Moment hierarchy for the spin-1 Heisenberg model on the frustrated bilayer J₁–J₂ square lattice, J = (1, −1, 0.2, 0.2, 1)

Spins 1 sit on the infinite frustrated bilayer J₁–J₂ square lattice. Its 2D cell has two sites (A1, A2), and A1(1,0) is A1 shifted by (1,0) cells. Each cell's 17 bonds form five symmetry classes:
class 1, J₁ = 1: A1–A1(1,0), A1–A1(0,1), A2–A2(1,0), A2–A2(0,1) (in a layer, making separate nets)
class 2, J₂ = −1: A1–A1(1,1), A1–A1(1,−1), A2–A2(1,1), A2–A2(1,−1) (in a layer, making separate nets)
class 3, J₃ = 0.2: A1–A2 (rungs, making dimers)
class 4, J₄ = 0.2: A1–A2(1,0), A1–A2(−1,0), A1–A2(0,1), A1–A2(0,−1) (diagonals between the layers, making separate nets)
class 5, J₅ = 1: A1–A2(1,1), A1–A2(1,−1), A1–A2(−1,1), A1–A2(−1,−1) (diagonals between the layers, making separate nets)
H = Σ J Sᵢ·Sⱼ counts each bond once, with ħ = 1. Bound the ground-state energy per site, e.

Bounds and proved ranges are rounded outwards (lower ends down, upper ends up), and a tiny safety margin can shift even round values. Gaps and percentages come from the printed numbers.

Let c₁, c₂, c₃, c₄, c₅ be the means of ⟨S·S⟩ over each class. Then e = 2c₁ − 2c₂ + 0.1 c₃ + 0.4 c₄ + 2c₅. Adding angular momenta shows −c₂ ≥ −1 on a bond, 4c₁ + 4c₅ ≥ −9 on an eight-arm star and 4c₁ + c₃ + 4c₄ + 4c₅ ≥ −8 on a complete multipartite graph of 1 + 1 + 2 + 2 sites (A1, A2, A1(1,0), A1(−1,0), A2(0,1), A2(0,−1)). Multiplying by 2, 0.4 and 0.1 and summing gives e ≥ −6.4000.

Any state bounds e from above. These repeat a unit along the given cell vectors, perhaps with commuting or disjoint gates on top, so that interval arithmetic can evaluate them on the infinite lattice.
optimized unit | repeated by | e ≤
four unentangled spins | (1,1) (1,−1) | −5.7 + 10⁻⁶
four spins with 34 commuting gates exp(−iθSᶻSᶻ), one a bond, in local axes | (1,1) (1,−1) | −5.8969
two 10-site clusters | (3,−1) (1,3) | −5.7803
one 10-site and one 6-site cluster joined by four 3-site and two 2-site gates | (2,2) (2,−2) | −5.8171

The matrix ⟨P†Q⟩ over any list of operators is positive semidefinite in every state. A ground state averaged over symmetries keeps its energy, so entries can be equated under translations and 16 point operations, and many vanish or coincide by spin symmetries and time reversal. Optimizing over the remaining entries, or moments, is a semidefinite program, whose dual certificate is verified in interval arithmetic. The list is centred on A1, with 1 included, and reach is the sum of an operator's sites' distances from the centre, in bonds. For example, with A1, A1(1,0), A1(1,1) as sites 0 to 2, the matrix's real part, summed over components, includes
P \ Q | S₀ | S₁ | S₂ | iS₀×S₁ | iS₀×S₂
S₀ | 2 | c₁ | c₂ | −c₁ | −c₂
S₁ | c₁ | 2 | c₁ | c₁ | 0
S₂ | c₂ | c₁ | 2 | 0 | c₂
iS₀×S₁ | −c₁ | c₁ | 0 | 4 − c₁ − ⟨(S₀·S₁)²⟩ | 2c₁ − Re⟨(S₀·S₁)(S₀·S₂)⟩
iS₀×S₂ | −c₂ | 0 | c₂ | 2c₁ − Re⟨(S₀·S₁)(S₀·S₂)⟩ | 4 − c₂ − ⟨(S₀·S₂)²⟩

rung | operators added (how many) | moments | e ≥ | relative gap to −5.8969 | uncertified c₁, c₂, c₃, c₄, c₅ | seconds
1 | Sᵢ to reach 1 (18) | 11 | −11.4001 | 93% | −2.00, 2.00, −2.00, 2.00, −2.00 | <0.1
2 | Sᵢ to reach 2 (50) | 29 | −11.4001 | 93% | −2.00, 2.00, −2.00, 2.00, −2.00 | <0.1
3 | Sᵢ·Sⱼ on bonds to reach 3 (217) | 485 | −11.4001 | 93% | −2.00, 2.00, −2.00, 2.00, −2.00 | 0.7
4 | Sᵢ×Sⱼ on bonds to reach 3 (217) | 1222 | −6.0220 | 2.1% | −1.10, 0.98, −1.01, 0.98, −1.08 | 4
5 | rank-2 SᵢSⱼ on bonds to reach 3 (217) | 1222 | −6.0220 | 2.1% | −1.10, 0.98, −1.01, 0.98, −1.08 | 6
6 | products of spins two steps apart to reach 2 (288) | 3189 | −5.9946 | 1.7% | −1.09, 0.98, −1.02, 0.98, −1.07 | 25
Rank 2 is the symmetric traceless part of the tensor product, and pairs two steps apart get all three products. The levels of a bond require −c₂ ≥ −1, but rungs 1, 2 and 3 have −2.00, −2.00 and −2.00. Rung 4 has −0.98. Here and below, a list inherits the bound of any list that it contains, where that is higher than its own solve gave.

Starting from rung 5's −6.0220, each group of operators is either dropped or extended by one shell, and the extensions' gains were used to choose rung 6:
operators | e ≥ if dropped | next reach (how many) | moments | e ≥ if extended
Sᵢ | −7.9561 | 3 (98) | 1248 | −6.0091
Sᵢ·Sⱼ on bonds | −7.6948 | 4 (313) | 1428 | −6.0220
Sᵢ×Sⱼ on bonds | −11.4001 | 4 (313) | 1628 | −6.0220
rank-2 SᵢSⱼ on bonds | −6.0220 | 4 (313) | 1834 | −6.0220
products of spins two steps apart | absent | 2 (288) | 3189 | −5.9946
Dropping Sᵢ×Sⱼ on bonds costs most, 5.3781 or 4299% of that rung's gap. Of the extensions that were run, that of products of spins two steps apart gains most, 0.0274 or 22% of that rung's gap.

Rung 6 raises the −6.4000 worked out above to −5.9946, with a separate certificate that isn't printed. So −5.9946 ≤ e ≤ −5.8969, which is 0.1969 to 0.2946 below the unentangled state's −5.7. Minimizing and maximizing a mean under rung 5 and e ≤ −5.8969 bounds it too.
symmetry-averaged mean | rung 6, uncertified | best trial state | proved range
c₁ | −1.090 | −1.067 | −1.169 to −0.960
c₂ | 0.979 | 0.976 | ≥ 0.904
c₃ | −1.022 | −1.003 | not run
c₄ | 0.985 | 0.984 | not run
c₅ | −1.074 | −1.052 | −1.160 to −0.945
S·S on A1–A1(2,0) (2 steps) | 0.978 | not run | ≥ 0.863
S·S on A1–A1(2,1) (2 steps) | −0.982 | not run | −1.092 to −0.833
S·S on A1–A1(3,0) (3 steps) | −0.987 | not run | −1.175 to −0.735
S·S on A1–A1(3,1) (3 steps) | 0.978 | not run | not run
S·S on A1–A1(4,0) (4 steps) | 0.992 | not run | not run

At other values of J₂, rung 5 and a state with commuting gates, its repeating unit and angles chosen afresh for each row, give these bounds, beside some of the rung's uncertified means:
J₂ | e ≥ | e ≤ | relative gap | c₂ | S·S on A1–A1(2,0)
−1.75 | −7.4948 | −7.3669 | 1.7% | 0.99 | 1.00
−1.5 | −7.0028 | −6.8758 | 1.8% | 0.98 | 1.00
−1.25 | −6.5118 | −6.3857 | 2.0% | 0.98 | 1.00
−0.75 | −5.5348 | −5.4097 | 2.3% | 0.97 | 0.99
−0.5 | −5.0515 | −4.9247 | 2.6% | 0.96 | 0.99
0 | −4.0962 | −3.9647 | 3.3% | 0.94 | 0.98